The scattering length of the tail (r − 2)²/r⁶ outside a hard core in the s wave, bounded by its Born series

In the continuum in three dimensions, H = −∇² + g v(r) (ħ = 1, mass ½), with v(r) = (r − 2)²/r⁶ outside a hard core at r = 1, where the wavefunction vanishes. At zero energy and ℓ = 0 the radial function R approaches 1 − a/r. How tightly do N Born terms confine a at g = −38 and g = 200, and what changes with v divided by r²?

Bounds are rounded outwards (lower ones down, upper ones up), as is the limit on the eigenvalues x, but coefficients in formulas go to the nearest. Percentages, except shares of μ, come from the printed numbers.

Expand r R = Σ(−g)ⁿfₙ from the free solution f₀ = r − 1. Later orders are bounded and solve −fₙ₊₁″ = v fₙ with fₙ₊₁(1) = 0. Then a = 1 + m₀g − m₁g² + m₂g³ − …, with mₙ = fₙ₊₁(∞).

v f₀ = 1/r³ − 5/r⁴ + 8/r⁵ − 4/r⁶
f₁ = 2/15 − 1/(2r) + 5/(6r²) − 2/(3r³) + 1/(5r⁴)
m₀ = 2/15 ≈ 0.1333333
v f₁ = 2/(15r⁴) − 31/(30r⁵) + 101/(30r⁶) − 6/r⁷ + 31/(5r⁸) − 52/(15r⁹) + 4/(5r¹⁰)
f₂ = 2/1575 − 1/(45r²) + 31/(360r³) − 101/(600r⁴) + 1/(5r⁵) − 31/(210r⁶) + 13/(210r⁷) − 1/(90r⁸)
m₁ = 2/1575 ≈ 0.001269841
v f₂ = 2/(1575r⁴) − 8/(1575r⁵) − 3/(175r⁶) + 7/(40r⁷) − 361/(600r⁸) + 274/(225r⁹) − 851/(525r¹⁰) + 61/(42r¹¹) − 107/(126r¹²) + 92/(315r¹³) − 2/(45r¹⁴)
f₃ = 58/3378375 − 1/(4725r²) + 2/(4725r³) + 3/(3500r⁴) − 7/(1200r⁵) + 361/(25200r⁶) − 137/(6300r⁷) + 851/(37800r⁸) − 61/(3780r⁹) + 107/(13860r¹⁰) − 23/(10395r¹¹) + 1/(3510r¹²)
m₂ = 58/3378375 ≈ 0.00001716802
m₃ = 502/2010133125, m₄ ≈ 3.748261×10⁻⁹, m₅ ≈ 5.716743×10⁻¹¹, m₆ ≈ 8.793303×10⁻¹³

These are moments of a positive measure μ on the eigenvalues x of the Birman–Schwinger kernel K = √v (−∇²)⁻¹ √v, and a − 1 = ∫ g dμ/(1 + gx). Here Tr K = 1/30 ≈ 0.033333 and Tr K² = 1/3150 ≈ 0.00031746, which exceeds each x², so 0 < x < 1/56. For g > −56, Jensen's inequality for dμ shows that 1 + (2g/15)/(1 + g/105) is below a for repulsion and above it for attraction. For x dμ it gives a ≤ 1 + 2g/15 − (2g²/1575)/(1 + 29g/2145). For (1 − 56x)dμ, whose mean is (m₁ − 56m₂)/(m₀ − 56m₁) = 521/105105, it gives a ≥ 1 + (14014g/162705)/(1 + 521g/105105) + (512g/10847)/(1 + g/56). With m₀m₂ − m₁² = 16/23648625, m₀m₃ − m₁m₂ = 16/1391630625 and m₁m₃ − m₂² ≈ 2.2383×10⁻¹¹, the two-point Gauss rule sharpens the first formula to 1 + (2g/15 + 16g²/16065)/(1 + 13g/765 + 76g²/2297295). Decimals are shown rounded, while these formulas, the Born sums and the bounds use unrounded ones. The tables use such rules for N moments, fixing nodes at the ends of the range as needed (Radau, Lobatto), and gaps are relative to a − 1 as found by direct integration.

At g = −38 the sector has no bound state, since 38 < 56:
N | Born sum | lower | upper | gap
1 | −4.067 | −14.77 | −4.06 | 118%
2 | −5.900 | −9.78 | −6.94 | 31%
3 | −6.842 | −8.62 | −7.83 | 8.7%
4 | −7.363 | −8.23 | −8.025 | 2.3%
5 | −7.660 | −8.119 | −8.0694 | 0.55%
6 | −7.832 | −8.0858 | −8.07618 | 0.11%
7 | −7.933 | −8.07732 | −8.076578 | 0.0082%
Direct integration (uncertified) gives −8.076591, so the four-term sum misses by 7.9% and the Gauss rule by 0.57%.

At g = 200 the series diverges, its radius being below m₀/m₁ ≈ 105.0:
N | Born sum | lower | upper | gap
1 | 27.67 | 6.8 | 27.7 | 175%
2 | −23.13 | 10.1 | 16.6 | 54%
3 | 114.2 | 11.7 | 13.96 | 19%
4 | −285.4 | 12.62 | 13.41 | 6.6%
5 | 914.1 | 12.80 | 13.09 | 2.4%
6 | −2745 | 12.959 | 13.042 | 0.69%
7 | 8511 | 12.964 | 12.9786 | 0.12%
Direct integration (uncertified) gives 12.9766, so the upper bound has 55% of the slack at N = 4.

With v divided by r²:
v f₀ = 1/r⁵ − 5/r⁶ + 8/r⁷ − 4/r⁸
f₁ = 1/210 − 1/(12r³) + 1/(4r⁴) − 4/(15r⁵) + 2/(21r⁶)
m₀ = 1/210 ≈ 0.004761905
v f₁ = 1/(210r⁶) − 2/(105r⁷) + 2/(105r⁸) − 1/(12r⁹) + 7/(12r¹⁰) − 8/(5r¹¹) + 227/(105r¹²) − 152/(105r¹³) + 8/(21r¹⁴)
f₂ = 163/7567560 − 1/(4200r⁴) + 1/(1575r⁵) − 1/(2205r⁶) + 1/(672r⁷) − 7/(864r⁸) + 4/(225r⁹) − 227/(11550r¹⁰) + 38/(3465r¹¹) − 2/(819r¹²)
m₁ = 163/7567560 ≈ 0.00002153931
m₂ ≈ 1.583031×10⁻⁷, m₃ ≈ 1.226726×10⁻⁹
Now Tr K = 1/84 ≈ 0.011905 and Tr K² = 1213/18918900 ≈ 0.000064116, so 0 < x < 1/124. For g > −124, 1 + 0.00235808g/(1 + 0.000913291g) + 0.00240383g/(1 + g/124) ≤ a ≤ 1 + g/210 − (163g²/7567560)/(1 + 0.00734950g). At g = −38 that is 0.77546 ≤ a ≤ 0.77590, around the integrated 0.7756225, a gap of 0.20% instead of 8.7%. The Gauss rule 1 + (g/210 + 0.0000184081g²)/(1 + 0.00838895g + 4.70171×10⁻⁶ g²) gives a ≤ 0.7756264. Numerically, the largest x is 1/128.0 instead of 1/64.40, and its share of μ 54% instead of 47%.